The third heavy-hole miniband of a Ge/SiGe superlattice with eight layers in 29 nm

At zero in-plane momentum, a heavy hole's envelope u(z) has H = −(d/dz) p (d/dz) + V, with p = (38.1/m) meV nm² for a relative mass m. These model layers repeat without end:

layer | material | d (nm) | V (meV) | m
1 | Si0.3Ge0.7 | 2 | 210 | 0.22
2 | Ge | 7 | 0 | 0.2
3 | Si0.3Ge0.7 | 1.2 | 210 | 0.22
4 | Ge | 4 | 0 | 0.2
5 | Si0.3Ge0.7 | 0.8 | 210 | 0.22
6 | Ge | 5 | 0 | 0.2
7 | Si0.3Ge0.7 | 2 | 210 | 0.22
8 | Ge | 7 | 0 | 0.2

Enclose miniband 3 for all Bloch vectors, in meV.

All bounds are rounded outwards (lower ones down, upper ones up). Widths, gaps and percentages come from the printed bounds.

A free (Neumann) cut lets u jump, so it can only lower the levels. A hard (Dirichlet) one forces u = 0, and can only raise them. Neither leaves any dependence on the Bloch vector. Cutting all eight interfaces leaves boxes with levels V + p(jπ/d)², from j = 0 if free and j = 1 if hard. Here p ≈ 173.2, 190.5, 173.2, 190.5, 173.2, 190.5, 173.2, 190.5 and pπ²/d² ≈ 427, 38.4, 1187, 118, 2671, 75.2, 427, 38.4. Rounded outwards, the free levels start 0, 0, 0, 0 and the hard ones 39, 39, 76, 118.

Cutting through the middles of layers 1, 3, 5 and 7 leaves four wells.

between layers | lowest free levels ≥ | lowest hard levels ≤
1 and 3 | 18.94, 75.98 | 26.78, 106.96
3 and 5 | 31.10 | 75.49
5 and 7 | 26.58, 115.02 | 48.65, 193.94
7 and 1 | 20.66, 80.35 | 25.40, 101.33

Sorted, these put miniband 3 in [26.58, 48.65] and miniband 4 above 31.10, which doesn't separate them.

Each level is certified by a count. A layer's solution with end values u and w gives ⟨H − E⟩ = a(u² + w²) − 2buw, where q = √(|E − V|/p), a = pq cot qd and b = pq/sin qd (hyperbolic if E < V). Adding these forms gives an exact Schur complement, a cyclic matrix in which neighbouring interfaces couple by −b (the last by +b if u is antiperiodic). So the levels below E number Σ ⌊qd/π⌋, over layers with E > V, plus that matrix's negative pivots (Wittrick–Williams).

By Floquet theory the bottom of miniband 3 is the third periodic level. At E = 31.61, with p and q unrounded in the later columns:

layer | E − V | q | qd | a | b
1 | −178.39 | 1.0149 | 2.030 | 181.939 | 46.986
2 | 31.61 | 0.4073 | 2.851 | −259.888 | 271.225
3 | −178.39 | 1.0149 | 1.218 | 209.486 | 113.976
4 | 31.61 | 0.4073 | 1.629 | −4.552 | 77.733
5 | −178.39 | 1.0149 | 0.812 | 262.080 | 194.402
6 | 31.61 | 0.4073 | 2.037 | −39.022 | 86.859
7 | −178.39 | 1.0149 | 2.030 | 181.939 | 46.986
8 | 31.61 | 0.4073 | 2.851 | −259.888 | 271.225

From the interface before layer 1, the diagonal is −77.949, −77.949, −50.402, 204.934, 257.528, 223.058, 142.917, −77.949 and the corner entry −271.225. These rounded entries have pivots −77.9, −49.6, 1432, 196, 227, 56.3, 9.0, 17.1, of the same signs as the exact ones, so the count is 0 + 2 = 2 and the bottom is above 31.61.

The top of miniband 3 is the third antiperiodic level. At E = 31.88:

layer | E − V | q | qd | a | b
1 | −178.12 | 1.0142 | 2.028 | 181.8201 | 47.0256
2 | 31.88 | 0.4091 | 2.864 | −273.0555 | 283.9586
3 | −178.12 | 1.0142 | 1.217 | 209.3958 | 114.0151
4 | 31.88 | 0.4091 | 1.636 | −5.1146 | 78.0980
5 | −178.12 | 1.0142 | 0.811 | 262.0141 | 194.4332
6 | 31.88 | 0.4091 | 2.045 | −40.0399 | 87.6147
7 | −178.12 | 1.0142 | 2.028 | 181.8201 | 47.0256
8 | 31.88 | 0.4091 | 2.864 | −273.0555 | 283.9586

From the interface before layer 1, the diagonal is −91.2354, −91.2354, −63.6597, 204.2812, 256.8995, 221.9742, 141.7802, −91.2354 and the corner entry 283.9586. These rounded entries have pivots −91.2, −67.0, 1140, 193, 225, 54.2, 0.050, −2109, of the same signs as the exact ones, so the count is 0 + 3 = 3 and the top is below 31.88.

Bisecting on the same count gives the levels for each choice of cut:

cut at | bottom ≥ | top ≤ | excess over the last row's width | time
every interface | 0 | 76 | 2.9×10⁴% | –
every barrier | 26.58 | 48.65 | 8356% | 0.6 s
middle of layer 1 only | 31.609 | 31.881 | 4.2% | 0.1 s on average
middle of layer 2 only | 24.4 | 52.0 | 1.0×10⁴% | –
middle of layer 3 only | 29.69 | 32.52 | 984% | –
middle of layer 4 only | 28.31 | 36.21 | 2927% | –
middle of layer 5 only | 28.6 | 45.2 | 6260% | –
middle of layer 6 only | 28.4 | 46.2 | 6720% | –
middle of layer 7 only | 30.08 | 32.99 | 1015% | –
middle of layer 8 only | 24.0 | 53.6 | 1.1×10⁴% | –
no cut | 31.615 | 31.876 | – | 0.1 s

The free cut in layer 5 loses about 3.0 at the bottom. Adding γu² just after it and subtracting γu² just before it changes nothing in the uncut crystal, but makes the bound 30.274 at γ = 16, 31.613 at γ = 33 and 25.438 at γ = 66 meV nm. These γ are chosen from the uncut crystal's edge state, as about half, once and twice its p(du/dz)/u ≈ 32.8 there.

With no cut, the bottom is also at most 31.616 and the top at least 31.875, so the width lies in [0.259, 0.261]. Miniband 2 ends in [23.670, 23.671], so the gap below lies in [7.944, 7.946]. Miniband 4 starts in [53.633, 53.634], so the gap above lies in [21.757, 21.759].